Interstitial ordering on the NbO net, with V₁, V₂ and W

The infinite NbO net consists of the integer points (x, y, z) with one or two odd coordinates, with metric R² = x² + y² + z². Each site has an occupation n = 0 or 1, and H = Σ V nᵢnⱼ + Σ W nᵢnⱼnₖ, counting each pair once, with couplings labelled by symmetry class. The particles model guest atoms in the octahedral holes of a bcc metal, ignoring any lower symmetry of the host. W acts on every image of the right triangle (1,0,0), (0,1,0), (1,1,0) (4 per site).

class | R² | example | pairs per site
1 | 1 | (1,0,0) to (1,1,0) | 2
2 | 2 | (1,0,0) to (0,1,0) | 4

Bound the least energy per site E₀ at each filling θ from 0 to 1, for (V₁, V₂, W) = (10, 2, −1), (12, 3, 1), (−6, 3, 1), (−3, 2, 1) and (12, −5, 6).

With spatial averages θ = ⟨n⟩, P = ⟨nᵢnⱼ⟩ and T = ⟨nᵢnⱼnₖ⟩, the energy per site is E = 2V₁P₁ + 4V₂P₂ + 4WT. An inequality that holds in every state of a small cluster can be averaged over all the cluster's symmetry images. That makes it a linear constraint on these moments in any configuration, periodic or not. Below, a, b, c, … are the values on a cluster's sites, in order, and brackets give the classes of their pairs. Coexisting domains of two structures attain the chord between their points (θ, E). Kanamori's method proves a chord to be E₀ by writing E minus the chord as a sum of nonnegative terms.

For (10, 2, −1), E = 20P₁ + 8P₂ − 4T. A search of periodic cells suggests these structures, with moments (θ, P₁, P₂, T):
I: the empty lattice; (0, 0, 0, 0); E = 0
II: particles only where y + z ≡ 0 mod 2 (3-site cell); (1/3, 0, 0, 0); E = 0
III: particles only where x + y + z ≡ 0 mod 2 (6-site cell); (1/2, 0, 1/2, 0); E = 4
IV: vacancies only where x + z ≡ 0 mod 2 (3-site cell); (2/3, 1/3, 1/3, 0); E = 28/3
V: the full lattice; (1, 1, 1, 1); E = 24

On the right triangle a (1,0,0), b (0,1,0), c (1,1,0) [ac, bc in class 1; abc in T], ⟨ac(1−b) + bc(1−a)⟩ = 2P₁ − 2T, so L₁ = P₁ − T ≥ 0.
Chord I–II is exact, as E = 4L₁ + 16P₁ + 8P₂ ≥ 0.
On the right triangle a (1,0,0), b (0,1,0), c (1,1,0) [ac, bc in class 1; ab in 2; abc in T], L₂ = ⟨(1−a)(1−b)(1−c)⟩ = 1 − 3θ + 2P₁ + P₂ − T ≥ 0.
Chord II–III is exact, as E − (24θ − 8) = 8L₂ + 4P₁ + 4T ≥ 0.
On (1,0,0), (1,1,0) [in class 1], L₃ = ⟨(1−a)(1−b)⟩ = 1 − 2θ + P₁ ≥ 0.
Chord III–IV is exact, as E − (32θ − 12) = 8L₂ + 4L₃ + 4T ≥ 0.
On (1,0,0), (0,1,0) [in class 2], L₄ = ⟨(1−a)(1−b)⟩ = 1 − 2θ + P₂ ≥ 0.
Chord IV–V is exact, as E − (44θ − 20) = 4L₂ + 12L₃ + 4L₄ ≥ 0.

So at chemical potential μ the ground state has θ = 1/3 for 0 < μ < 24, θ = 1/2 for 24 < μ < 32 and θ = 2/3 for 32 < μ < 44. A linear program at fixed θ also bounds E₀, starting from the range that the one-site moment leaves each term alone (Fréchet's inequalities). The table gives its bound at the θ of II, III and IV as larger clusters are admitted, and the worst gap there, relative to the 80/27 by which II beats a random arrangement with the same θ, which has E = 80/27.

θ | 1/3 | 1/2 | 2/3 | gap
each term alone (Fréchet) | −4/3 | −2 | 20/3 | 203%
plus L on ≤ 3 sites | 0 | 4 | 28/3 | 0

For (12, 3, 1), E = 24P₁ + 12P₂ + 4T. The candidates are:
I: θ = 0, E = 0
II: θ = 1/3, E = 0
IV: θ = 2/3, E = 12
V: θ = 1, E = 40

Chord I–II is exact, as E = 24P₁ + 12P₂ + 4T ≥ 0.
Chord II–IV is exact, as E − (36θ − 12) = 12L₂ + 16T ≥ 0.
On the sites of L₂, ⟨a(1−b)(1−c) + b(1−a)(1−c)⟩ = 2θ − 2P₁ − 2P₂ + 2T, so L₅ = θ − P₁ − P₂ + T ≥ 0.
Chord IV–V is exact, as E − (84θ − 44) = 28L₃ + 16L₄ + 4L₅ ≥ 0.
So θ = 1/3 for 0 < μ < 36 and θ = 2/3 for 36 < μ < 84.

For (−6, 3, 1), E = −12P₁ + 12P₂ + 4T. The candidates are:
I: θ = 0, E = 0
VI: particles only at (0,1,0), (0,1,1), with periods (2,0,0), (0,2,0), (0,0,2) (6-site cell); (1/3, 1/6, 0, 0); E = −2
VII: vacancies only at (0,1,0), (0,1,1), with periods (2,0,0), (0,2,0), (0,0,2) (6-site cell); (2/3, 1/2, 1/3, 1/3); E = −2/3
V: θ = 1, E = 4

On (1,0,0), (0,1,0), (1,1,0) [ab in class 2; abc in T], L₆ = ⟨ab(1−c)⟩ = P₂ − T ≥ 0.
On the sites of L₁, L₇ = ⟨c(1−a)(1−b)⟩ = θ − 2P₁ + T ≥ 0.
Chord I–VI is exact, as E + 6θ = 2L₆ + 6L₇ + 10P₂ ≥ 0.
On (1,0,0), (0,1,0), (0,0,1) [all pairs in class 2], the integer N = a+b+c has ⟨N⟩ = 3θ and ⟨N²⟩ = 3θ + 6P₂, so (N−1)(N−2) ≥ 0 gives L₈ = 1 − 3θ + 3P₂ ≥ 0.
Chord VI–VII is exact, as E − (4θ − 10/3) = 2L₆ + 6L₇ + (10/3)L₈ ≥ 0.
Chord VII–V is exact, as E − (14θ − 10) = 10L₄ + 2L₆ + 6L₇ ≥ 0.
So θ = 1/3 for −6 < μ < 4 and θ = 2/3 for 4 < μ < 14. At θ = 1/3 the linear program's bound, with Fréchet's inequalities always kept, drops from −2 to −8/3 without L₆ and −4 without L₇. No other single L matters there.

For (−3, 2, 1), E = −6P₁ + 8P₂ + 4T. The candidates are:
I: θ = 0, E = 0
VI: θ = 1/3, E = −1
IV: θ = 2/3, E = 2/3
V: θ = 1, E = 6

Chord I–VI is exact, as E + 3θ = 3L₇ + 8P₂ + T ≥ 0.
Chord VI–IV is exact, as E − (5θ − 8/3) = 3L₇ + (8/3)L₈ + T ≥ 0.
Chord IV–V is exact, as E − (16θ − 10) = 10L₄ + 2L₅ + 2L₇ ≥ 0.
So θ = 1/3 for −3 < μ < 5 and θ = 2/3 for 5 < μ < 16. At θ = 2/3 the linear program's bound drops from 2/3 to 0 without L₇. No other single L matters there.

For (12, −5, 6), E = 24P₁ − 20P₂ + 24T. The candidates are:
I: θ = 0, E = 0
III: θ = 1/2, E = −10
IV: θ = 2/3, E = 4/3
V: θ = 1, E = 28

Chord I–III is exact, as E + 20θ = 20L₅ + 44P₁ + 4T ≥ 0.
Chord III–IV is exact, as E − (68θ − 44) = 44L₃ + 20L₅ + 4T ≥ 0.
Chord IV–V is exact, as E − (80θ − 52) = 48L₃ + 4L₄ + 24L₅ ≥ 0.
So θ = 1/2 for −20 < μ < 68 and θ = 2/3 for 68 < μ < 80.

The searches whose results were kept took 0.8 s.